Frustrating spins 1 on an 8-site fragment of the face-centred cubic lattice

All 8 sites have spin s = 1. H = Σ J Sᵢ·Sⱼ over 12 bonds:
J = 1 on 1–3, 1–6, 2–5, 2–7, 2–8, 3–4, 4–5, 4–6
J = x on 1–4, 5–7, 6–7, 7–8
As x rises from 0, bound the first point x* at which the ground state's total spin changes.

Bounds are rounded outwards (lower ones down, upper ones up), and the intercepts and slopes of the states' lines are rounded up. Percentages come from the printed bounds.

Write H = A + xB. For x ≤ 0, Lieb–Mattis applies to the sublattices {1,2,4} and {3,5,6,7,8}, of spins 3×1 = 3 and 5×1 = 5, so S = 2. Let E be the lowest energy with S = 2, and F that of the other 8 sectors. Certified diagonalization (<0.1 s) gives, at x = 0:
S | multiplets | energy ≥ | slope ⟨B⟩ ≤
0 | 91 | −9.313 | 0.345
1 | 232 | −10.141 | 1.824
2 | 280 | −10.739 | 3.469
3 | 238 | −9.326 | 3.398
4 | 154 | −7.029 | 3.539
5 | 76 | −4.126 | 3.565
The 3 sectors left out have energy ≥ −0.688.

Split B into solvable pieces, with S(…) summing spins:
  S₇·S(5,6,8) ≥ −1×(3 + 1) = −4
  S₁·S₄ ≥ −1×(1 + 1) = −2
So B ≥ −4 − 2 = −6. By Weyl, F ≥ −10.141 − 6x while E's state at x = 0 gives E ≤ −10.738 + 3.469x, so x* ≥ 0.597/9.469 ≥ 0.0630.

E and F are concave, so they lie above their chords and below their states' lines ⟨A⟩ + x⟨B⟩. The spin holds while one of E's lines is under F's chords, and has changed once one of F's lines is under E's chords. A coarse scan first finds the spin changed at x = 0.5, so start there.
x = 0.5: E ≥ −9.294 with line −10.127 + 1.668x, and F ≥ −10.209 (S = 0) with line −8.898 − 2.619x.
  −10.738 + 3.469x minus F's chord is −0.597 at 0 and 1.2055 at 0.5, so x* ≥ 0.5×0.597/1.8025 ≥ 0.16.
  −8.898 − 2.619x minus E's chord is 1.841 at 0 and −0.9135 at 0.5, so x* ≤ 0.5×1.841/2.7545 ≤ 0.34.
x = 0.2: E ≥ −10.071 with line −10.704 + 3.17x, and F ≥ −9.95 (S = 1) with line −9.986 + 0.186x.
  [0, 0.2] is safe: at worst, at 0.2, −10.070 < −9.950.
  −10.704 + 3.17x minus F's chord is −0.12 at 0.2 and 1.09 at 0.5, so x* ≥ 0.2 + 0.3×0.12/1.21 ≥ 0.229.
  −9.986 + 0.186x minus E's chord is 0.1222 at 0.2 and −0.599 at 0.5, so x* ≤ 0.2 + 0.3×0.1222/0.7212 ≤ 0.251.
x = 0.26: E ≥ −9.8852 with line −10.6693 + 3.0162x, and F ≥ −9.9463 (S = 1) with line −9.9299 − 0.0626x.
  −10.6693 + 3.0162x minus F's chord is −0.11606 at 0.2 and 0.061212 at 0.26, so x* ≥ 0.2 + 0.06×0.11606/0.177272 ≥ 0.2392.
  −9.9299 − 0.0626x minus E's chord is 0.12858 at 0.2 and −0.060976 at 0.26, so x* ≤ 0.2 + 0.06×0.12858/0.189556 ≤ 0.2407.
x = 0.24: E ≥ −9.9461 with line −10.6833 + 3.0722x, and F ≥ −9.9457 (S = 1) with line −9.9477 + 0.0087x.
  [0.2, 0.24] is safe: at worst, at 0.24, −9.9459 < −9.9457.
  −10.6833 + 3.0722x minus F's chord is −0.000272 at 0.24 and 0.061772 at 0.26, so x* ≥ 0.24 + 0.02×0.000272/0.062044 ≥ 0.2400.
  −9.9477 + 0.0087x minus E's chord is 0.000488 at 0.24 and −0.060238 at 0.26, so x* ≤ 0.24 + 0.02×0.000488/0.060726 ≤ 0.2402.

So 0.2400 ≤ x* ≤ 0.2402. The width is 0.083% of the lower end, and Weyl's bound reached 26% of that end. To first order in x, S = 1 would cross at (−10.141 + 10.739)/(3.469 − 1.824) ≈ 0.364. Classical spins start to cant near 0.178. Further diagonalization finds a ground state with S = 1 at x = 0.241; S = 0 at x = 0.5, 1 and 1.5; S = 1 at x = 2, 3 and 5; S = 0 at x = 10.